Bounding an observable with 2-RDM conditions: 7 electrons in 7 orbitals of V(CH₃)₃⁻

V(CH₃)₃⁻, trigonal planar at the metal. Its heavy atoms lie in the xz plane. Bond lengths in Å: V–C2, V–C6 2.13. We keep 7 electrons in 7 delocalized ROHF/def2-SVP orbitals of the quartet, named by their main parts, and freeze the other 44. Filled in the mean field: 1 = σ(V–C2) + σ(V–C6), 2 = σ(V–C2) − σ(V–C6). Half filled: 3 = dxy(V), 4 = dyz(V), 5 = d(V). Empty: 6 = d′(V), 7 = dxz(V).

H = Σ h_pq E_pq + ½ Σ (pq|rs)(E_pq E_rs − δ_qr E_ps), where E_pq = a_p†a_q + b_p†b_q, and a and b annihilate up and down electrons. Our bounds are for this finite model, defined by these rounded integrals, with h_pq = h_qp, (pq|rs) = (qp|rs) = (rs|pq) and all others zero. Repulsion integrals under 4 were replaced by their mean field. All energies are in millihartree.
h11 = −2115, h22 = −2083, h33 = −2674, h44 = −2703, h55 = −2517, h66 = −2587, h77 = −2582, h13 = −2, h15 = −111, h16 = −146, h24 = −13, h27 = −266, h36 = 1, h47 = 1
(11|11) = 370, (11|22) = 376, (11|33) = 313, (11|44) = 324, (11|55) = 301, (11|66) = 326, (11|77) = 329, (22|22) = 384, (22|33) = 312, (22|44) = 322, (22|55) = 299, (22|66) = 325, (22|77) = 330, (33|33) = 719, (33|44) = 663, (33|55) = 619, (33|66) = 642, (33|77) = 642, (44|44) = 719, (44|55) = 619, (44|66) = 642, (44|77) = 642, (55|55) = 604, (55|66) = 574, (55|77) = 574, (66|66) = 673, (66|77) = 644, (77|77) = 673
(12|12) = 184, (14|14) = 5, (15|15) = 5, (16|16) = 16, (17|17) = 14, (24|24) = 5, (26|26) = 6, (27|27) = 29, (34|34) = 28, (35|35) = 19, (36|36) = 26, (37|37) = 26, (45|45) = 19, (46|46) = 26, (47|47) = 26, (56|56) = 23, (57|57) = 23, (67|67) = 15
(11|15) = 15, (11|16) = −4, (11|27) = −4, (22|15) = 16, (22|16) = −6, (22|27) = −6, (33|15) = 25, (33|16) = 47, (33|24) = 4, (33|27) = 90, (33|56) = −11, (44|15) = 29, (44|16) = 56, (44|24) = 5, (44|27) = 87, (44|56) = 11, (55|15) = 22, (55|16) = 44, (55|24) = 4, (55|27) = 76, (66|15) = 29, (66|16) = 53, (66|24) = 5, (66|27) = 87, (77|15) = 29, (77|16) = 50, (77|24) = 4, (77|27) = 91
(12|17) = −37, (12|25) = 10, (12|26) = −19, (12|34) = 9, (12|57) = 4, (12|67) = 4, (14|37) = 4, (14|46) = 6, (15|27) = 4, (16|27) = 14, (16|56) = 5, (17|26) = 5, (17|57) = 4, (23|37) = 7, (24|36) = −4, (24|47) = 6, (25|57) = 5, (34|57) = 11, (35|36) = 8, (35|47) = −8, (36|47) = −11, (37|45) = −8, (37|46) = 12, (45|46) = −8

We want two-sided bounds on A = n6, the number of electrons in d′(V), in the lowest quartet. Which conditions matter for it? The variational 2-RDM (two-electron reduced density matrix) lower bound, or bootstrap, is a semidefinite program. Its unknowns are the one- and two-body moments (expectation values), and it minimizes ⟨H⟩ under conditions that the true state meets. The moments that it finds, the minimizer, need not be those of any state. They can be taken real, and averaged over spin rotations and the changes of orbitals' signs that leave H unchanged. For an open shell, averaging over rotations makes the program smaller but the bound weaker. We start with the sum rules ⟨N⟩ = 7, ⟨E_pq N⟩ = 7⟨E_pq⟩ and ⟨S²⟩ = 15/4, and with ⟨O†O⟩ ≥ 0 for every O that removes two electrons (the P condition), adds two (Q) or moves one (G). To bound A, we minimize ⟨A⟩ or ⟨−A⟩ instead, with the ceiling ⟨H⟩ ≤ −8844.29, which is just above the energy of CI in the configurations 2211100, 2200111, 2111101, 2210101, 2201110, 2011102, 1111111, 1211110, 0211120, 1211020, 0211102 and 1211002. We build several such CI states with the help of the exact eigenvector, and pick one with a small error. At each step we try further conditions, going on to larger ones, up to a limit, if none gains much. We shortlist them by their results, and from that list keep the cheapest that narrows the range at least three quarters as much as the best. Tables also give the gain in the energy bound.

For orbital 1, say, n1 = E11, m1 = 2 − n1, q1 = n1 − 1, S1 is its spin, and z1, s1 and d1 project on zero, single and double occupation. A configuration lists the number of electrons in each orbital. We compare with a trial state, here the lowest quartet eigenvector, at −8844.441. Its main configurations, with their weights rounded down, are 2211100 96.6%, 2200111 2.8%, 2111101 0.17%, 2210101 0.08%, 2201110 0.07%, 2011102 0.05%. Numbers are computed in floating point unless they are called proved. Proved bounds are rounded outwards. Unproved energies and gains can be off by 1 in their last digit, as we round them so that they add up. Working uses the printed numbers, an expectation value given without working uses the unrounded moments, and a 0 may be a small number rounded.

The trial state has ⟨A⟩ = 0.0302. Adding λA to H, made Hermitian, would change its energy by λ⟨A⟩ − ½χλ² to second order, with χ = 0.437 per hartree. So actual states with a small extra energy g can shift ⟨A⟩ by about √(2χg). P, Q and G bound the energy by −8845.459, which is g = 1.169 below the ceiling, and that suggests a range of ±0.0320. Diagonalizing H + λA for all λ shows that actual quartet states within that g shift it by −0.0233 and +0.0431 at most.

Step 1. The range is 0.0076 to 0.0885, a width of 0.0809. We always look at the end that is further from the trial state's value. Here that is the upper end, the minimizer of ⟨−A⟩. We show a few of the moments, rounded, in units of 10⁻⁴. We mostly pick ones that differ a lot from the trial state's, or that A or a test below depends on.
moment | meaning | trial state | minimizer
n6 | electrons in d′(V) | 302 | 885
q5 | excess electrons in d(V) | −1 | −235
z2 | orbital 2 empty | 6 | 12
m2n7 | holes in orbital 2 times electrons in dxz(V) | 45 | 87
E63 | an electron from dxy(V) to d′(V) | −321 | −642
E63m3 | an electron from dxy(V) to d′(V), times holes in dxy(V) | −321 | −642
E73E64 | electrons from dxy(V) to dxz(V) and from dyz(V) to d′(V) | −1656 | −1997
Against the trial state, the minimizer changes the terms of H that move no electrons by +5.92. Among the others, it saves most on moving two electrons from dxy(V) and dyz(V) to d′(V) and dxz(V) (−1.57), then an electron from d(V) to d′(V) (−1.31), then an electron from orbital 2 to dxz(V) (−0.58).

In the first two steps we search separately for broken equations ⟨[H, E_pq]⟩ = 0, and may reserve a numbered test for one of them, even if other kinds of test promise more. To find the other numbered tests, we scan thousands of simple inequalities at the minimizer, and pick a few that it breaks, favouring short ones with a large estimated gain.

(1) An eigenstate's energy doesn't change to first order when dxy(V) is rotated into d′(V), so ⟨[H, E63]⟩ = 0. We write out the commutator's largest terms, with the moments as plain numbers, and add the others last.
⟨[H, E63]⟩ = ⟨26 E63 + 25 E63m3 + 1 − 22 E74 + 12 E34E73 − 22 E74q3 + 22 E74n6 + …⟩ = 26(−0.0642) + 25(−0.0642) + 1 − 22(−0.0437) + 12(0.0311) − 22(0.0127) + 22(−0.0123) + (−0.37) ≈ −1.86, which is impossible.

(2) X = n7 − m2, the electrons in orbital 2 and dxz(V) less 2, takes integer values, so X² ≥ X.
⟨X⟩ = ⟨n7 − m2⟩ = 587 − 47 = 540
⟨X²⟩ = ⟨m2 + n7 + 2 z2 + 2 d7 − 2 m2n7⟩ = 47 + 587 + 2(12) + 2(14) − 2(87) = 512
⟨½X(X − 1)⟩ = ½(512) − ½(540) = −14, which is impossible. The trial state gives 1.7.

(3) An odd number of electrons in orbitals 1 and 2 leaves a net spin. With Y = m1 + m2 − 2 n7 + 1 and T = S1 + S2, Y + 2Tz is odd, so its square is at least 1, and averaging over rotations gives 3Y² + 4T² ≥ 3.
⟨Y²⟩ = ⟨1 + 3 m1 + 3 m2 + 2 z1 + 2 z2 + 8 d7 + 2 m1m2 − 4 m1n7 − 4 m2n7⟩ = 10000 + 3(24) + 3(47) + 2(5) + 2(12) + 8(14) + 2(12) − 4(26) − 4(87) = 9931
⟨T²⟩ = ⟨¾ s1 + ¾ s2 + 2 S1·S2⟩ = ¾(13) + ¾(23) + 2(−1) = 25
⟨3Y² + 4T² − 3⟩ = 3(9931) + 4(25) − 30000 = −107, which is impossible. The trial state gives 107.

Erdahl's T1 condition is ⟨O†O + OO†⟩ ≥ 0 for any sum O of products of three annihilators. The three-body terms cancel. T2 is like T1, but for products of a creator followed by two annihilators. Braces limit O to some orbitals. Three sets in braces give the orbitals for each of O's three factors. Doublet or quartet limits O to that spin. We can ask that a few orbitals have a positive reduced density matrix, with only the electron numbers and spins that the other orbitals can complete. Its higher moments are new unknowns, shared with any other condition on those orbitals. A triangle inequality says that the probabilities of an occupation pattern on three spin orbitals and of its opposite have a nonnegative sum. The Brillouin conditions are ⟨[H, E_pq]⟩ = 0, which holds in any eigenstate. The stability condition is ⟨[O†, [H, O]]⟩ ≥ 0 for every combination O of the E_pq, which keeps N and S and so can't lower the energy.
A condition's cost is its number of Lagrange multipliers: one for an equation or inequality, and r(r + 1)/2 for each spin block with r rows, which makes 3724 for P, Q and G.
To search for good orbitals for a type of condition, we estimate the gains of many choices for the end that we look at, solve with up to three of the most promising, and list the best for that end. Other candidates may just take the orbitals of a numbered test. In all we solve with 14 conditions, and list 10.
condition | cost | energy gain | least ⟨A⟩ | greatest ⟨A⟩ | width
(1) alone | 1 | 0.000 | 0.0081 | 0.0875 | 0.0794
(2) alone | 1 | 0.090 | 0.0081 | 0.0857 | 0.0776
density matrix of {2,7} | 15 | 0.090 | 0.0081 | 0.0857 | 0.0776
Brillouin conditions | 21 | 0.000 | 0.0088 | 0.0874 | 0.0786
density matrix of {1,2,7} | 103 | 0.107 | 0.0083 | 0.0852 | 0.0769
T1 on {1,2,6,7} | 220 | 0.106 | 0.0079 | 0.0832 | 0.0753
T2 on {3,4,5,6}†{2}{2,3,7} | 246 | 0.051 | 0.0078 | 0.0875 | 0.0797
quartet T1 | 630 | 0.000 | 0.0082 | 0.0880 | 0.0798
all triangle inequalities | 728 | 0.044 | 0.0079 | 0.0868 | 0.0789
stability condition | 1225 | 0.000 | 0.0076 | 0.0885 | 0.0809
The Brillouin conditions close 0% of the energy gap, and 3% of the range. We keep T1 on {1,2,6,7}.

Step 2. We look at the upper end, the minimizer of ⟨−A⟩.
moment | meaning | trial state | minimizer
n6 | electrons in d′(V) | 302 | 832
q5 | excess electrons in d(V) | −1 | −199
q5n6 | excess electrons in d(V) times electrons in d′(V) | −1 | −233
S4·S6 | spin correlation of dyz(V) and d′(V) | 1 | 85
E73E64 | electrons from dxy(V) to dxz(V) and from dyz(V) to d′(V) | −1656 | −2010

(4) X = q5 + n6 − m1, the electrons in orbital 1, d(V) and d′(V) less 3, takes integer values, so X² ≥ X.
⟨X⟩ = ⟨q5 + n6 − m1⟩ = −199 + 832 − 22 = 611
⟨X²⟩ = ⟨1 + m1 + n6 + 2 z1 − s5 + 2 d6 − 2 m1q5 − 2 m1n6 + 2 q5n6⟩ = 10000 + 22 + 832 + 2(5) − 9800 + 2(7) − 2(−2) − 2(36) + 2(−233) = 544
⟨½X(X − 1)⟩ = ½(544) − ½(611) = −33.5, which is impossible. The trial state gives 3.6.

(5) While d′(V) holds one electron, the other orbitals have spin 1 or 2, to make 3/2 in all. Then S6·S = ½(S² + S6² − (S − S6)²) is 5/4 or −¾. So S6·S ≤ (5/4) s6.
⟨S6·S⟩ = ⟨¾ s6 + S1·S6 + S2·S6 + S3·S6 + S4·S6 + S5·S6 + S6·S7⟩ = ¾(817) + (−6) + 6 + 77 + 85 + 149 + 104 ≈ 1028
⟨(5/4) s6 − S6·S⟩ = (5/4)(817) − 1028 = −6.75, which is impossible. The trial state gives 5.4.

We solve with 15 conditions, and list 9.
condition | cost | energy gain | least ⟨A⟩ | greatest ⟨A⟩ | width
(5) for every choice of orbitals | 7 | 0.028 | 0.0082 | 0.0819 | 0.0737
Brillouin conditions | 21 | 0.000 | 0.0091 | 0.0820 | 0.0729
(4) for every choice of orbitals | 35 | 0.003 | 0.0080 | 0.0826 | 0.0746
density matrix of {1,5,6} | 103 | 0.054 | 0.0084 | 0.0802 | 0.0718
quartet T1 on {1,3,4,5,6,7} | 210 | 0.000 | 0.0085 | 0.0827 | 0.0742
density matrices of {1,2,3}, {1,2,6}, {1,5,6} and {2,5,7} | 412 | 0.212 | 0.0098 | 0.0749 | 0.0651
all triangle inequalities | 728 | 0.003 | 0.0080 | 0.0830 | 0.0750
T1 on {1,2,5,6,7} | 875 | 0.118 | 0.0090 | 0.0789 | 0.0699
T2 on {3,4,7}†{3,4,6}{3,4,5,6} | 1206 | 0.000 | 0.0079 | 0.0820 | 0.0741
We keep the density matrices of {1,2,3}, {1,2,6}, {1,5,6} and {2,5,7}.

Step 3. We look at the upper end, the minimizer of ⟨−A⟩.
moment | meaning | trial state | minimizer
n6 | electrons in d′(V) | 302 | 749
q5 | excess electrons in d(V) | −1 | −175
S4·S6 | spin correlation of dyz(V) and d′(V) | 1 | 68
S5·S6 | spin correlation of d(V) and d′(V) | 73 | 139
E73E64 | electrons from dxy(V) to dxz(V) and from dyz(V) to d′(V) | −1656 | −2015

(6) Let T = S1 + S6, the spin of orbital 1 and d′(V), and R = S − T. They must couple to spin 3/2, so T·S = ½(S² + T² − R²) is 0 if T² = 0, and otherwise has these ranges: T² = ¾, −¾ to 5/4; T² = 2, −3/2 to 5/2. So 5 T² − 3 T·S ≥ 0.
⟨T²⟩ = ⟨¾ s1 + ¾ s6 + 2 S1·S6⟩ = ¾(12) + ¾(736) + 2(−5) = 551
⟨T·R⟩ = ⟨S1·S2 + S1·S3 + S1·S4 + S1·S5 + S1·S7 + S2·S6 + S3·S6 + S4·S6 + S5·S6 + S6·S7⟩ = −1 + 2 + (−1) + (−1) + 2 + 6 + 62 + 68 + 139 + 104 = 380
With T·S = T² + T·R, ⟨5 T² − 3 T·S⟩ = ⟨2 T² − 3 T·R⟩ = 2(551) − 3(380) = −38, which is impossible. The trial state gives 13.2.

We solve with 20 conditions, and list 10. From a long list like this one we also drop some at random, but never the best of all for that end.
condition | cost | energy gain | least ⟨A⟩ | greatest ⟨A⟩ | width
(6) alone | 1 | 0.028 | 0.0098 | 0.0736 | 0.0638
Brillouin conditions | 21 | 0.001 | 0.0109 | 0.0736 | 0.0627
(6) for every choice of orbitals | 21 | 0.028 | 0.0098 | 0.0736 | 0.0638
quartet T1 on {1,3,4,5,6,7} | 210 | 0.000 | 0.0101 | 0.0740 | 0.0639
doublet T1 on {2,7}{2,3,7}{1,4,6,7} | 435 | 0.131 | 0.0114 | 0.0702 | 0.0588
density matrix of {1,4,5,6} | 813 | 0.094 | 0.0105 | 0.0686 | 0.0581
quartet T2 on {1,4,5,6}†{1,4,5,6,7}{3,4,5,6,7} | 1830 | 0.001 | 0.0099 | 0.0748 | 0.0649
T1 on {1,2,3,4,6,7} | 2695 | 0.217 | 0.0124 | 0.0674 | 0.0550
T1 on {3,4,6}{1,2,4,6,7}{1,3,4,5,7} | 4066 | 0.201 | 0.0121 | 0.0677 | 0.0556
all of T1 | 6958 | 0.284 | 0.0131 | 0.0648 | 0.0517
We keep T1 on {1,2,3,4,6,7}.

Step 4. We look at the upper end, the minimizer of ⟨−A⟩.
moment | meaning | trial state | minimizer
n6 | electrons in d′(V) | 302 | 674
q5 | excess electrons in d(V) | −1 | −137
s5 | d(V) singly occupied | 9998 | 9860
E65 | an electron from d(V) to d′(V) | 15 | 12
E73E64 | electrons from dxy(V) to dxz(V) and from dyz(V) to d′(V) | −1656 | −2015

We solve with 14 conditions, and list 9.
condition | cost | energy gain | least ⟨A⟩ | greatest ⟨A⟩ | width
Brillouin conditions | 21 | 0.001 | 0.0133 | 0.0662 | 0.0529
all triangle inequalities | 728 | 0.000 | 0.0124 | 0.0674 | 0.0550
T1 on {4,5,6}{1,4,6,7}{1,5,6,7} | 796 | 0.019 | 0.0126 | 0.0665 | 0.0539
T2 on {1,2,3,4} | 2380 | 0.000 | 0.0124 | 0.0674 | 0.0550
T2 on {3,4,7}†{3,4,5}{3,4,5,6,7} | 2394 | 0.041 | 0.0126 | 0.0635 | 0.0509
T1 on {1,2,4,5,6,7} | 2695 | 0.037 | 0.0127 | 0.0661 | 0.0534
T2 on {3,4,6,7}†{3,4,5,6}{3,4,6,7} | 5098 | 0.069 | 0.0129 | 0.0619 | 0.0490
all of T1 | 6958 | 0.067 | 0.0131 | 0.0648 | 0.0517
T2 on {3,4,5,6,7}†{2,3,4,6,7}{2,4,5,6,7} | 17385 | 0.113 | 0.0134 | 0.0600 | 0.0466
We keep T2 on {3,4,5,6,7}†{2,3,4,6,7}{2,4,5,6,7}.

Step 5. We look at the upper end, the minimizer of ⟨−A⟩.
moment | meaning | trial state | minimizer
n6 | electrons in d′(V) | 302 | 600
q3 | excess electrons in dxy(V) | −291 | −513
s3 | dxy(V) singly occupied | 9708 | 9486
E65 | an electron from d(V) to d′(V) | 15 | 0
E73E64 | electrons from dxy(V) to dxz(V) and from dyz(V) to d′(V) | −1656 | −2005

T2′ extends T2 by letting each of its two squares add its own single annihilators, on any of the same orbitals, to O.
We solve with 13 conditions, and list 8.
condition | cost | energy gain | least ⟨A⟩ | greatest ⟨A⟩ | width
Brillouin conditions | 21 | 0.001 | 0.0143 | 0.0587 | 0.0444
all triangle inequalities | 728 | 0.000 | 0.0134 | 0.0600 | 0.0466
doublet T1 on {3,4}{3,4,5,6,7}{1,2,4,5,6,7} | 2080 | 0.025 | 0.0136 | 0.0589 | 0.0453
T2 on {1,2,3,4} | 2380 | 0.000 | 0.0134 | 0.0600 | 0.0466
T2′ on {1,2,3,4} | 2928 | 0.000 | 0.0134 | 0.0600 | 0.0466
all of T1 | 6958 | 0.061 | 0.0140 | 0.0574 | 0.0434
T2 on {1,3,4,5,7} | 9150 | 0.003 | 0.0135 | 0.0600 | 0.0465
T2′ on {1,2,3,4,5,7}†{1,5}{1,2,3,4,5,7} | 10263 | 0.010 | 0.0136 | 0.0598 | 0.0462
We keep all of T1.

In one more step we solve with 11 conditions, but the one that we would keep narrows the range by only 5%. We stop without it.

For comparison, we add whole conditions to P, Q and G in place of ours.
condition | cost | energy gap | width | width with the Brillouin conditions too
all of T1 | 6958 | 0.488 | 0.0566 | 0.0547
all of T2′ | 74781 | 0.048 | 0.0291 | 0.0278

For the member of the multiplet with Sz = S, which S₊ annihilates, instead of the average over rotations, P, Q and G alone would cost 10675 and leave an energy gap of 0.068.

For the conditions that we kept, the Lagrange multipliers write A and −A as constants plus terms with nonnegative expectation values (sum-of-squares certificates, too long to print). Rounding them and the trial state, checking in exact arithmetic and rounding the result outwards proves 0.0140 ≤ ⟨A⟩ ≤ 0.0574.